One electron on the bare nuclei of C₅H₇NO (SMILES CNc1ccco1)

The 14 nuclei of C₅H₇NO are fixed by this idealized Z-matrix, in bohr and degrees:
C1
N2 C1 2.75
C3 N2 2.55 C1 120
C4 C3 2.6 N2 134 C1 −20
C5 C4 2.7 C3 106 N2 180
C6 C5 2.6 C4 106 C3 0
O7 C6 2.55 C5 110 C4 0
H8 C1 2.05 N2 111 C3 −65
H9 C1 2.05 N2 110 C3 175
H10 C1 2.05 N2 111 C3 60
H11 N2 1.9 C1 115 H8 80
H12 C4 2.05 C3 126 N2 0
H13 C5 2.05 C4 128 C3 180
H14 C6 2.05 C5 134 C4 180
One nonrelativistic electron in ℝ³ has H = −½Δ − Σ Zᵢ/rᵢ in atomic units. We enclose the deepest levels of this ion, C₅H₇NO⁵¹⁺.

Bounds are rounded outwards (lower ones down, upper ones up). Percentages come from the printed numbers.

Near a nucleus Z, the other 13 attract by Φ + U₁ + U₂ + …, where the multipole Uₗ has the angular mean square (Mₗrˡ)²/(2l+1), so M₁ is the field. Its 1s level should be near e = −Z²/2 − Φ. Distances are shown rounded, but all sums use them unrounded.
C1: Φ = 7/2.75 + 6/4.59 + 6/5.80 + 6/8.32 + 6/8.69 + 8/6.83 + 3×1/2.05 + 1/3.95 + 1/5.68 + 1/10.1 + 1/10.5 ≈ 9.556, so e ≈ −27.556. The fields, 0.93 from N2, 0.28 from C3, 0.24 from H8, 0.24 from H9 and 9 more, combine to M₁ = 1.46; M₂ = 0.323 and M₃ = 0.228.
N2: Φ = 6/2.75 + 6/2.55 + 6/4.74 + 6/6.77 + 6/6.50 + 8/4.33 + 2×1/3.98 + 1/3.95 + 1/1.9 + 1/5.58 + 1/8.73 + 1/8.20 ≈ 11.155, so e ≈ −35.655. The fields, 0.92 from C3, 0.79 from C1, 0.43 from O7, 0.28 from H11 and 9 more, combine to M₁ = 1.35; M₂ = 0.563 and M₃ = 0.271.
C3: Φ = 6/4.59 + 7/2.55 + 6/2.6 + 6/4.23 + 6/4.13 + 8/2.56 + 1/5.26 + 1/6.28 + 1/5.19 + 1/3.78 + 1/4.15 + 1/6.23 + 1/6.02 ≈ 13.733, so e ≈ −31.733. The fields, 1.2 from O7, 1.1 from N2, 0.89 from C4, 0.35 from C6 and 9 more, combine to M₁ = 0.559; M₂ = 0.804 and M₃ = 0.357.
C4: Φ = 6/5.80 + 7/4.74 + 6/2.6 + 6/2.7 + 6/4.23 + 8/4.22 + 1/6.13 + 1/7.76 + 1/5.64 + 1/6.28 + 1/2.05 + 1/4.28 + 1/6.27 ≈ 11.863, so e ≈ −29.863. The fields, 0.89 from C3, 0.82 from C5, 0.45 from O7, 0.33 from C6 and 9 more, combine to M₁ = 1.71; M₂ = 0.539 and M₃ = 0.227.
C5: Φ = 6/8.32 + 7/6.77 + 6/4.23 + 6/2.7 + 6/2.6 + 8/4.22 + 1/8.51 + 1/10.2 + 1/8.32 + 1/7.90 + 1/4.28 + 1/2.05 + 1/4.29 ≈ 11.016, so e ≈ −29.016. The fields, 0.89 from C6, 0.82 from C4, 0.45 from O7, 0.33 from C3 and 9 more, combine to M₁ = 1.83; M₂ = 0.512 and M₃ = 0.224.
C6: Φ = 6/8.69 + 7/6.50 + 6/4.13 + 6/4.23 + 6/2.6 + 8/2.55 + 1/9.01 + 1/10.4 + 1/9.18 + 1/7.04 + 1/6.23 + 1/4.15 + 1/2.05 ≈ 11.430, so e ≈ −29.430. The fields, 1.2 from O7, 0.89 from C5, 0.35 from C3, 0.33 from C4 and 9 more, combine to M₁ = 1.97; M₂ = 0.592 and M₃ = 0.292.
O7: Φ = 6/6.83 + 7/4.33 + 6/2.56 + 2×6/4.22 + 6/2.55 + 1/7.37 + 1/8.26 + 1/7.68 + 1/4.56 + 2×1/6.19 + 1/3.91 ≈ 11.223, so e ≈ −43.223. The fields, 0.92 from C6, 0.92 from C3, 0.37 from N2, 0.34 from C5 and 9 more, combine to M₁ = 1.90; M₂ = 0.548 and M₃ = 0.237.

Cutting space into disjoint balls and their exterior, with Neumann conditions, lowers every level. For a nucleus alone in a ball of radius d, the slopes of hydrogen's regular s and p solutions at Zd give floors, in units of Z²: O (d = 0.7) has its first two levels above −0.503×64 and −0.181×64; N (d = 0.8) has its first two levels above −0.503×49 and −0.181×49; C (d = 0.8) has its first two levels above −0.509×36 and −0.193×36; H (d = 0.6) has no level under −2.557. In C3's ball the others attract by at most Σ Z/(distance − 0.8) ≈ 6/3.79 + 7/1.75 + 6/1.8 + 6/3.43 + 6/3.33 + 8/1.76 + 1/4.46 + 1/5.48 + 1/4.39 + 1/2.98 + 1/3.35 + 1/5.43 + 1/5.22, which rounds up to 18.7. The exterior's potential is harmonic, so it is lowest on some ball's surface. For each ball, here are that attraction, the floors under its first two levels, and the floor under the potential on its surface.
ball | others | first | second | surface
C1 | 12.4 | −30.8 | −19.4 | −19.9
N2 | 14.7 | −39.4 | −23.6 | −23.5
C3 | 18.7 | −37.1 | −25.7 | −26.2
C4 | 15.6 | −34.0 | −22.6 | −23.1
C5 | 14.5 | −32.9 | −21.5 | −22.0
C6 | 15.3 | −33.7 | −22.3 | −22.8
O7 | 14.2 | −46.4 | −25.8 | −25.7
H11 (the worst H) | 15.0 | −17.6 | – | −16.7
So at most 7 levels lie under ρ = −26.2, set by C3's surface, and the ground energy is at least −46.4, against −1352 for the united atom.

With that count, Temple's lower bound lies about σ²/(−26.2 − e) under the energy of a trial function with variance σ². A plain 1s has σ² ≈ M₁²/Z² + 9M₂²/2Z⁴ + 45M₃²/Z⁶. The factor 1 + Σ Uₗ(1/(lZ²) + r/((l+1)Z)), over l ≤ L, cancels those multipoles and gains about 9M₁²/4Z⁴ + 15M₂²/2Z⁶ + 525M₃²/8Z⁸.
C1: σ² ≈ 1.46²/36 + 0.323²/288 + 0.228²/1037 ≈ 0.060, and with every remainder bounded it is at most 0.061, costing 0.061/1.36 = 0.045. Polarizing gains 0.0037 + 1.7×10⁻⁵ + 2.0×10⁻⁶, and leaves σ² ≤ 0.00086, 0.00022, 0.00015 for L = 1, 2, 3.
N2: σ² ≈ 1.35²/49 + 0.563²/534 + 0.271²/2614 ≈ 0.038, and with every remainder bounded it is at most 0.039, costing 0.039/9.46 = 0.0041. Polarizing gains 0.0017 + 2.0×10⁻⁵ + 8.4×10⁻⁷, and leaves σ² ≤ 0.00073, 6.6×10⁻⁵, 2.9×10⁻⁵ for L = 1, 2, 3.
C3: σ² ≈ 0.559²/36 + 0.804²/288 + 0.357²/1037 ≈ 0.011, and with every remainder bounded it is at most 0.012, costing 0.012/5.53 = 0.0022. Polarizing gains 0.00054 + 0.00010 + 5.0×10⁻⁶, and leaves σ² ≤ 0.0026, 0.00017, 2.4×10⁻⁵ for L = 1, 2, 3.
C4: σ² ≈ 1.71²/36 + 0.539²/288 + 0.227²/1037 ≈ 0.082, and with every remainder bounded it is at most 0.083, costing 0.083/3.66 = 0.023. Polarizing gains 0.0051 + 4.7×10⁻⁵ + 2.0×10⁻⁶, and leaves σ² ≤ 0.0017, 0.00030, 0.00023 for L = 1, 2, 3.
C5: σ² ≈ 1.83²/36 + 0.512²/288 + 0.224²/1037 ≈ 0.094, and with every remainder bounded it is at most 0.094, costing 0.094/2.82 = 0.033. Polarizing gains 0.0058 + 4.2×10⁻⁵ + 2.0×10⁻⁶, and leaves σ² ≤ 0.0017, 0.00035, 0.00029 for L = 1, 2, 3.
C6: σ² ≈ 1.97²/36 + 0.592²/288 + 0.292²/1037 ≈ 0.11, and with every remainder bounded it is at most 0.11, costing 0.11/3.23 = 0.034. Polarizing gains 0.0067 + 5.6×10⁻⁵ + 3.3×10⁻⁶, and leaves σ² ≤ 0.0023, 0.00052, 0.00041 for L = 1, 2, 3.
O7: σ² ≈ 1.90²/64 + 0.548²/910 + 0.237²/5825 ≈ 0.057, and with every remainder bounded it is at most 0.057, costing 0.057/17.0 = 0.0034. Polarizing gains 0.0020 + 8.6×10⁻⁶ + 2.2×10⁻⁷, and leaves σ² ≤ 0.00041, 4.3×10⁻⁵, 3.0×10⁻⁵ for L = 1, 2, 3.

Lehmann's method treats the 7 functions together: if (H−λ)(H−ρ) is negative on the span of m of them, m levels lie between λ and ρ. Terms between sites are bounded by Cauchy–Schwarz. This and Ritz's upper bounds take 1.0 s of interval arithmetic. The table has each level's enclosure without polarization, its widths before rounding as L grows, and the best enclosure.
level | near | L=0 | widths at L=1, 2, 3 | best | width/Φ
1 | O7 | [−43.2261, −43.2226] | 2×10⁻⁵, 2×10⁻⁶, 2×10⁻⁶ | [−43.224675, −43.224672] | 3×10⁻⁵%
2 | N2 | [−35.6595, −35.6554] | 8×10⁻⁵, 7×10⁻⁶, 3×10⁻⁶ | [−35.657153, −35.657149] | 4×10⁻⁵%
3 | C3 | [−31.7349, −31.7328] | 0.0005, 3×10⁻⁵, 5×10⁻⁶ | [−31.733462, −31.733456] | 4×10⁻⁵%
4 | C4 | [−29.886, −29.863] | 0.0004, 7×10⁻⁵, 6×10⁻⁵ | [−29.86834, −29.86827] | 0.0006%
5 | C6 | [−29.465, −29.429] | 0.0007, 0.0002, 0.0001 | [−29.4368, −29.4366] | 0.002%
6 | C5 | [−29.050, −29.016] | 0.0006, 0.0001, 9×10⁻⁵ | [−29.02202, −29.02192] | 0.0009%
7 | C1 | [−27.601, −27.556] | 0.0006, 0.0001, 0.0001 | [−27.55999, −27.55988] | 0.001%

The C levels spread over at least 4.17, from C3 up to C1. To more digits C6's e is in [−29.4297625, −29.4297624], so level 5 lies between 0.00683 and 0.00704 below it. The balls' −46.4 was 7.3% too low.